Ground-state positivity for six Pauli strings on two qubits

Each site has a spin ½ with Pauli matrices X, Y, Z, and a string is a product of these. Without a trial state, bound ⟨O⟩ from below in every ground state, for
  (a) H = X₁X₂ + 2Z₁X₂ + Y₁X₂ + Z₁Z₂ − Y₁Z₂ + Z₁Y₂
    O = −X₁X₂
  (b) H = X₁X₂ − Z₁X₂ + Y₁X₂ + Z₁Z₂ − Y₁Z₂ + Z₁Y₂
    O = −Y₁X₂
  (c) H = 2X₁X₂ + 3Z₁X₂ − Y₁X₂ + Z₁Z₂ − 3Y₁Z₂ − 3Z₁Y₂
    O = Y₁Z₂

Lower bounds are rounded down. Percentages come from the rounded numbers as printed.

(a) No operator A can lower a ground state's energy E₀, so ⟨A†[H, A]⟩ = ⟨A†(H − E₀)A⟩ ≥ 0. Write Re for the Hermitian part. A commutator with H has mean 0 in any eigenstate. Take
  A₁ = 5Z₁ + 2iY₁X₂ − X₂ − 3iX₁X₂ − Z₂ + 6iX₁Z₂ − 3Y₂
    [H, A₁] = −16iY₁X₂ − 22Z₁ + 8X₁ + 2iX₁Y₂ + 16Y₂ − 16iX₁Z₂ + 2iZ₁Y₂ + 4iY₁Y₂ − 10iZ₁Z₂ + 10iX₁X₂ − 6iY₁Z₂ + 4iZ₁X₂
    Re(A₁†[H, A₁]) = −316 − 278X₁X₂ − 26Y₁Y₂ + 306Z₁Y₂ + 290Y₁Z₂ − 2Z₁X₂ + 2X₁Y₂ − 150Y₁X₂ − 118X₁Z₂ + 28Z₁Z₂
  A₂ = Z₁X₂ + 2iY₁ − 5X₁Y₂ + 2iZ₂
    [H, A₂] = −12iY₁ − 8Z₁X₂ − 12iZ₂ + 8X₁Y₂ + 8X₁X₂ + 8Z₁Y₂ + 2iX₁ + 4Y₁Y₂ + 2iY₂ + 4X₁Z₂
    Re(A₂†[H, A₂]) = −96 − 104X₁X₂ − 104Z₁Y₂ − 96Y₁Z₂ − 32Z₁X₂ + 32X₁Y₂ − 10Y₁X₂ + 8X₁Z₂ − 10Z₁Z₂ + 8Y₁Y₂
  i[H, Y₁]/2 = −Z₁X₂ + 2X₁X₂ + X₁Z₂ + X₁Y₂, whose mean is 0
  i[H, Z₁]/2 = Y₁X₂ − X₁X₂ + X₁Z₂, whose mean is 0
Let W = Re(A₁†[H, A₁]) + 3Re(A₂†[H, A₂]) − 95(i[H, Y₁]/2) + 180(i[H, Z₁]/2), and compare it with O term by term:
operator | coefficient in W | in 960·O
X₁X₂ | −278 + 3·(−104) − 95·2 + 180·(−1) = −960 | −960
Y₁Y₂ | −26 + 3·8 = −2 | 0
Z₁Y₂ | 306 + 3·(−104) = −6 | 0
Y₁Z₂ | 290 + 3·(−96) = 2 | 0
Z₁X₂ | −2 + 3·(−32) − 95·(−1) = −3 | 0
X₁Y₂ | 2 + 3·32 − 95 = 3 | 0
Y₁X₂ | −150 + 3·(−10) + 180 = 0 | 0
X₁Z₂ | −118 + 3·8 − 95 + 180 = −9 | 0
Z₁Z₂ | 28 + 3·(−10) = −2 | 0
1 | −316 + 3·(−96) = −604 | 0
So 960·O = W + 604 + 2Y₁Y₂ + 6Z₁Y₂ − 2Y₁Z₂ + 3Z₁X₂ − 3X₁Y₂ + 9X₁Z₂ + 2Z₁Z₂. As ⟨W⟩ ≥ 0 and no string's mean exceeds 1 in size, ⟨O⟩ ≥ (604 − 2 − 6 − 2 − 3 − 3 − 9 − 2)/960 = 577/960 ≥ 0.6010.

Numerically (uncertified) the mean is 0.620, of which the bound proves 97%.

(b) Take
  A₁ = 4Y₂ + 5iY₁Z₂ + 4iX₁Z₂ + 4iZ₁X₂ + 9Z₁
    [H, A₁] = −10iX₁Z₂ + 10Y₂ − 10iY₁X₂ − 8iZ₁Z₂ + 8iY₁Z₂ + 2X₁ + 18iX₁X₂ − 8iZ₁X₂ + 8Z₂ − 8Z₁
    Re(A₁†[H, A₁]) = −64 − 90X₁X₂ − 72Y₁Y₂ + 82Y₁Z₂ + 32Z₁X₂ − 236Y₁X₂ + 16X₁Y₂ + 104X₁Z₂ + 70Z₁Z₂ + 156Z₁Y₂
  A₂ = 6Z₁X₂ + 6iY₁ + 2iY₂ − 3X₁Y₂ + 3iZ₂
    [H, A₂] = −18iY₁ − 14Z₁X₂ + 8X₁Z₂ − 18iZ₂ + 18X₁Y₂ − 12X₁X₂ + 4Z₁Z₂ − 4Y₁Z₂ − 6Z₁Y₂ + 12iX₁ + 6Y₁Y₂ + 12iY₂ − 4Y₁X₂
    Re(A₂†[H, A₂]) = −276 − 284X₁X₂ + 72Y₁Y₂ − 312Z₁Y₂ − 304Y₁Z₂ + 86Z₁X₂ − 24X₁Y₂ − 110Y₁X₂ + 120X₁Z₂ − 80Z₁Z₂
  i[H, Z₁]/2 = Y₁X₂ − X₁X₂ + X₁Z₂, whose mean is 0
  i[H, X₁]/2 = Y₁X₂ + Z₁X₂ − Y₁Z₂ − Z₁Z₂ − Y₁Y₂, whose mean is 0
  i[H, Y₂]/2 = −X₁Z₂ + Z₁Z₂ − Y₁Z₂ + Z₁X₂ − Y₁X₂, whose mean is 0
Let W = 2Re(A₁†[H, A₁]) + Re(A₂†[H, A₂]) − 438(i[H, Z₁]/2) − 45(i[H, X₁]/2) − 105(i[H, Y₂]/2):
operator | in W | in 960·O
Y₁X₂ | 2·(−236) − 110 − 438 − 45 − 105·(−1) = −960 | −960
X₁X₂ | 2·(−90) − 284 − 438·(−1) = −26 | 0
Y₁Y₂ | 2·(−72) + 72 − 45·(−1) = −27 | 0
Y₁Z₂ | 2·82 − 304 − 45·(−1) − 105·(−1) = 10 | 0
Z₁X₂ | 2·32 + 86 − 45 − 105 = 0 | 0
X₁Y₂ | 2·16 − 24 = 8 | 0
X₁Z₂ | 2·104 + 120 − 438 − 105·(−1) = −5 | 0
Z₁Z₂ | 2·70 − 80 − 45·(−1) − 105 = 0 | 0
Z₁Y₂ | 2·156 − 312 = 0 | 0
1 | 2·(−64) − 276 = −404 | 0
So 960·O = W + 404 + 26X₁X₂ + 27Y₁Y₂ − 10Y₁Z₂ − 8X₁Y₂ + 5X₁Z₂. Thus ⟨O⟩ ≥ (404 − 26 − 27 − 10 − 8 − 5)/960 = 41/120 ≥ 0.3416.

Numerically the mean is 0.388, of which the bound proves 88%.

(c) Take
  A₁ = X₂ + iY₁X₂ + 6iY₁Z₂ + 2iY₁Y₂
    [H, A₁] = 6X₁ − 4Z₁ + 2iZ₁Y₂ + 6iZ₁Z₂ − 6Y₂ + 4Z₂ − 6iY₁Y₂ − 12X₂
    Re(A₁†[H, A₁]) = −24 + 2X₁X₂ − 10Z₁X₂ − 38Z₁Z₂ − 6Z₁Y₂ − 26X₁Z₂ − 2X₁Y₂ + 44Y₁X₂ + 24Y₁Z₂ − 76Y₁Y₂
  A₂ = 9Z₁ + 12iX₁Z₂ − 4iY₁X₂ − 3X₂ − 3iX₁X₂ − 3Z₂ + 4Y₂
    [H, A₂] = −12iY₁X₂ + 24Y₂ − 50Z₁ − 24X₁ + 12iX₁Y₂ − 38iX₁Z₂ + 12iY₁Y₂ − 6Y₁ + 12iZ₁Y₂ + 6iZ₁Z₂ − 18iX₁X₂ − 8iY₁Z₂ + 10iZ₁X₂
    Re(A₂†[H, A₂]) = −708 − 8X₁X₂ + 44Z₁Y₂ − 6Y₁Y₂ + 816Y₁Z₂ + 156Z₁X₂ + 48X₁Y₂ − 118Y₁X₂ − 60X₁Z₂ + 142Z₁Z₂
  i[H, Y₂]/2 = −2X₁Z₂ − 3Z₁Z₂ + Y₁Z₂ + Z₁X₂ − 3Y₁X₂, whose mean is 0
  i[H, X₁]/2 = −3Y₁X₂ − Z₁X₂ − Y₁Z₂ − 3Z₁Z₂ + 3Y₁Y₂, whose mean is 0
Let W = 3Re(A₁†[H, A₁]) + Re(A₂†[H, A₂]) − 69(i[H, Y₂]/2) + 78(i[H, X₁]/2):
operator | in W | in 741·O
Y₁Z₂ | 3·24 + 816 − 69 + 78·(−1) = 741 | 741
X₁X₂ | 3·2 − 8 = −2 | 0
Z₁X₂ | 3·(−10) + 156 − 69 + 78·(−1) = −21 | 0
Z₁Z₂ | 3·(−38) + 142 − 69·(−3) + 78·(−3) = 1 | 0
Z₁Y₂ | 3·(−6) + 44 = 26 | 0
X₁Z₂ | 3·(−26) − 60 − 69·(−2) = 0 | 0
X₁Y₂ | 3·(−2) + 48 = 42 | 0
Y₁X₂ | 3·44 − 118 − 69·(−3) + 78·(−3) = −13 | 0
Y₁Y₂ | 3·(−76) − 6 + 78·3 = 0 | 0
1 | 3·(−24) − 708 = −780 | 0
So 741·O = W + 780 + 2X₁X₂ + 21Z₁X₂ − Z₁Z₂ − 26Z₁Y₂ − 42X₁Y₂ + 13Y₁X₂. Thus ⟨O⟩ ≥ (780 − 2 − 21 − 1 − 26 − 42 − 13)/741 = 225/247 ≥ 0.9109.

Numerically the mean is 0.981, of which the bound proves 93%.